A particle in a convex heptagon

The vertices are A(1, 0), B(5, 1), C(9, 3), D(8, 6), E(7, 6), F(2, 3) and G(0, 1). Bound the lowest eigenvalue λ of the continuum −∇² with hard walls.

Bounds are rounded outwards (lower ones down, upper ones up), and mean energies are rounded up. Gaps and errors come from the printed bounds.

Each side has a linear function d that vanishes on it, and a point's distance from it is d/|∇d|.

side | function | length | value at (6, 7/2) | length/distance
AB | d₁ = 4y + 1 − x | √17 | 9 | 17/9
BC | d₂ = 2y + 3 − x | 2√5 | 4 | 5/2
CD | d₃ = 30 − 3x − y | √10 | 17/2 | 20/17
DE | d₄ = 6 − y | 1 | 5/2 | 2/5
EF | d₅ = 3x + 9 − 5y | √34 | 19/2 | 68/19
FG | d₆ = x + 1 − y | 2√2 | 7/2 | 8/7
GA | d₇ = x + y − 1 | √2 | 17/2 | 4/17

The area is S = 26.5, the perimeter P = 22.831, and the last column adds up to Q = 10.922. As 18d₂ + d₃ + 7d₅ = 147, the inradius is R ≤ 147/(18√5 + √10 + 7√34) ≤ 1.746. With j = 2.4048255… the first zero of J₀, the classical inequalities for convex regions give:

name | inequality | bound
Hersch | λ ≥ (π/2R)² | 0.8093
Makai | λ ≥ (πP/4S)² | 0.4578
Faber–Krahn | λ ≥ πj²/S | 0.6856
Pólya–Szegő | λ ≤ j²Q/2S | 1.192
Pólya | λ ≤ (πP/2S)² | 1.832

Next, |∇ψ|² = (1/14)(∂xψ − 3∂yψ)² + (1/6)(∂xψ − ∂yψ)² + (4/21)(2∂xψ + ∂yψ)². The longest chords in these directions are (8/7)×(1, −3) (between E and (57/7, 18/7)), (21/8)×(1, −1) (between C and (51/8, 45/8)) and (29/7)×(2, 1) (between G and (58/7, 36/7)). On a chord t×v, the squared derivative along v costs at least π²/t², so λ ≥ π²(7/128 + 32/1323 + 28/2523) ≥ 0.8879.

Barta's bound is the infimum of −∇²φ/φ for a positive φ. With φ = d₁^0.1 d₂^0.9 d₃^0.8 d₄^0.2 d₅^0.8 d₆^0.2 d₇^0.9 that ratio is

1.53/d₁² + 0.45/d₂² + 1.6/d₃² + 0.16/d₄² + 5.44/d₅² + 0.32/d₆² + 0.18/d₇² − 1.62/(d₁d₂) + 0.16/(d₁d₃) + 0.16/(d₁d₄) + 3.68/(d₁d₅) + 0.2/(d₁d₆) − 0.54/(d₁d₇) − 1.44/(d₂d₃) + 0.72/(d₂d₄) + 18.72/(d₂d₅) + 1.08/(d₂d₆) − 1.62/(d₂d₇) − 0.32/(d₃d₄) + 5.12/(d₃d₅) + 0.64/(d₃d₆) + 5.76/(d₃d₇) − 1.6/(d₄d₅) − 0.08/(d₄d₆) + 0.36/(d₄d₇) − 2.56/(d₅d₆) + 2.88/(d₅d₇).

Exact Bernstein coefficients on 21 triangles show it to be at least 0.78. At (5.8, 3.2), where d = (8, 3.6, 9.4, 2.8, 10.4, 3.6, 8), it is 0.7818. This bound is below Hersch's.

Crouzeix–Raviart elements prove λ₂ ≥ 1.60, so Temple's bound is mean − variance/(1.60 − mean). The trial states are d₁d₂d₃d₄d₅d₆d₇ times a polynomial. The mean energy and variance below belong to the polynomial that is best for Temple, and Rayleigh's upper bound has its own.

degree | terms | mean | variance | Temple | Rayleigh | gap/Rayleigh | time
0 | 1 | 1.168 | 1.24 | no bound | 1.168 | – | 6 ms
1 | 3 | 1.194 | 0.911 | no bound | 1.158 | – | 7 ms
2 | 6 | 1.143 | 0.640 | no bound | 1.093 | – | 9 ms
4 | 15 | 1.174 | 0.3133 | 0.438 | 1.082 | 60% | 10 ms
6 | 28 | 1.194 | 0.2248 | 0.640 | 1.077 | 41% | 20 ms
8 | 45 | 1.196 | 0.185 | 0.738 | 1.0743 | 31% | 40 ms

Lehmann–Goerisch with 936 quintic finite-element functions gives 1.072344 ≤ λ ≤ 1.072345. Measured from the latter, Temple's error at degree 8 is about 170 times Rayleigh's. At B, with 167.5°, ψ grows as r^1.07, but these polynomials as r².